Three-photon Rabi model with a Kerr term: bounds on ⟨σz⟩

A doublet (σz = ±1, σ₊ = σ₋† = |↑⟩⟨↓|) couples to an untruncated oscillator a. In units of a's quantum,
H = a†a + 1.5σz + 0.2a†²a² + 0.2(a³ + a†³)(σ₊ + σ₋).
Enclose ⟨σz⟩ in the lowest of the states that H connects to |0,↓⟩ (no quanta).

Bounds are rounded outwards (lower ones down, upper ones up), and pivots are rounded down. Widths come from the printed numbers.

a³σ₊ annihilates |0,↓⟩, and a†³σ₊ and a†³σ₋ alternately generate |0,↓⟩, |3,↑⟩, |6,↓⟩, |9,↑⟩, |12,↓⟩, …. In this chain d(n) = ⟨n|H|n⟩ and β(n) = ⟨n−1|H|n⟩², counting sites from 0.
|6j,↓⟩: d(2j) = 6j − 1.5 + 0.2(6j)(6j−1) = 7.2j² + 4.8j − 1.5, β(2j) = 0.04(6j)(6j−1)(6j−2).
|6j+3,↑⟩: d(2j+1) = (6j+3) + 1.5 + 0.2(6j+3)(6j+2) = 7.2j² + 12j + 5.7, β(2j+1) = 0.04(6j+3)(6j+2)(6j+1).
Thus d = −1.5, 5.7, 10.5, 24.9, 36.9, 58.5, 77.7, 106.5, … and β = 0, 0.24, 4.8, 20.16, 52.8, 109.2, 195.84, 319.2, ….

The lowest state is a trial state for H + εσz, whose lowest level therefore obeys E(ε) ≤ E(0) + ε⟨σz⟩. So E(0) is needed from above, and E(±ε) from below. The state ψ = (500, −36, 7, −1) has Σψ² = 251346 and Σdψ² = −375000 + 7387.2 + 514.5 + 24.9 = −367073.4, and the links subtract 2(18000√0.24 + 252√4.8 + 7√20.16) ≥ 18803, so ⟨H⟩ ≤ (−367073.4 − 18803)/251346 ≤ −1.5352. Its own value of σz, (−250000 + 1296 − 49 + 1)/251346 ≈ −0.990, is no bound.

For ε = 0.05, d(2j) = 7.2j² + 4.8j − 1.55 and d(2j+1) = 7.2j² + 12j + 5.75. For any weight q > 0, a link can lower the energy by at most qψ(n)² + (β/q)ψ(n−1)², by a completed square. So H ≥ diag R, with R(n) = d(n) − q(n) − β(n+1)/q(n+1) and q(0) = 0. The weights q(2j) = 0.2(6j)(6j−1) and q(2j+1) = 0.2(6j+3)(6j+2) give
R(2j) = 7.2j² + 4.8j − 1.55 − 0.2(6j)(6j−1) − 0.2(6j+1) = 4.8j − 1.75,
R(2j+1) = 7.2j² + 12j + 5.75 − 0.2(6j+3)(6j+2) − 0.2(6j+4) = 4.8j + 3.75.
Beyond site 3, R(n) ≥ R(4) = 7.85 ≥ x = −1.5849, so there the pivots of H − x, eliminated inwards by p(n) = d(n) − x − β(n+1)/p(n+1), are at least q(n). From q(4) = 26.4, rounding down:
p(3): 26.5349 − 52.8/26.4 → 24.5349
p(2): 12.0349 − 20.16/24.5349 → 11.2132
p(1): 7.3349 − 4.8/11.2132 → 6.9068
p(0): 0.0349 − 0.24/6.9068 → 0.0001
All are positive, so E(0.05) ≥ −1.5849.

For ε = −0.05, d(2j) = 7.2j² + 4.8j − 1.45 and d(2j+1) = 7.2j² + 12j + 5.65. The same q gives R(2j) = 4.8j − 1.65 and R(2j+1) = 4.8j + 3.65. Beyond site 3, R(n) ≥ R(4) = 7.95 ≥ x = −1.4859, and from q(4) = 26.4:
p(3): 26.3359 − 52.8/26.4 → 24.3359
p(2): 12.0359 − 20.16/24.3359 → 11.2074
p(1): 7.1359 − 4.8/11.2074 → 6.7076
p(0): 0.0359 − 0.24/6.7076 → 0.0001
So E(−0.05) ≥ −1.4859.

Hence ⟨σz⟩ ≥ (−1.5849 + 1.5352)/0.05 = −0.994 and ⟨σz⟩ ≤ (−1.5352 + 1.4859)/0.05 = −0.986. With more digits in the energies:
last site kept | ε | lower | upper | width/range of σz
1 | ±0.1 | −1.030 | −0.947 | 0.042
1 | ±0.01 | −1.40 | −0.57 | 0.42
1 | ±0.001 | −5.10 | 3.12 | 4.1
3 | ±0.1 | −0.99010 | −0.98925 | 4.3e-4
3 | ±0.01 | −0.9910 | −0.9884 | 0.0013
3 | ±0.001 | −1.002 | −0.977 | 0.013
7 | ±0.1 | −0.98998 | −0.98937 | 3.1e-4
7 | ±0.01 | −0.989716 | −0.989655 | 3.1e-5
7 | ±0.001 | −0.9896890 | −0.9896826 | 3.2e-6

The curvature −E″(0) ≈ 0.0060 adds about 0.0060|ε| to the width at small ε, while errors in the energies are divided by |ε|. From the row with last site 7 and ε = ±0.001, −0.9896890 ≤ ⟨σz⟩ ≤ −0.9896826.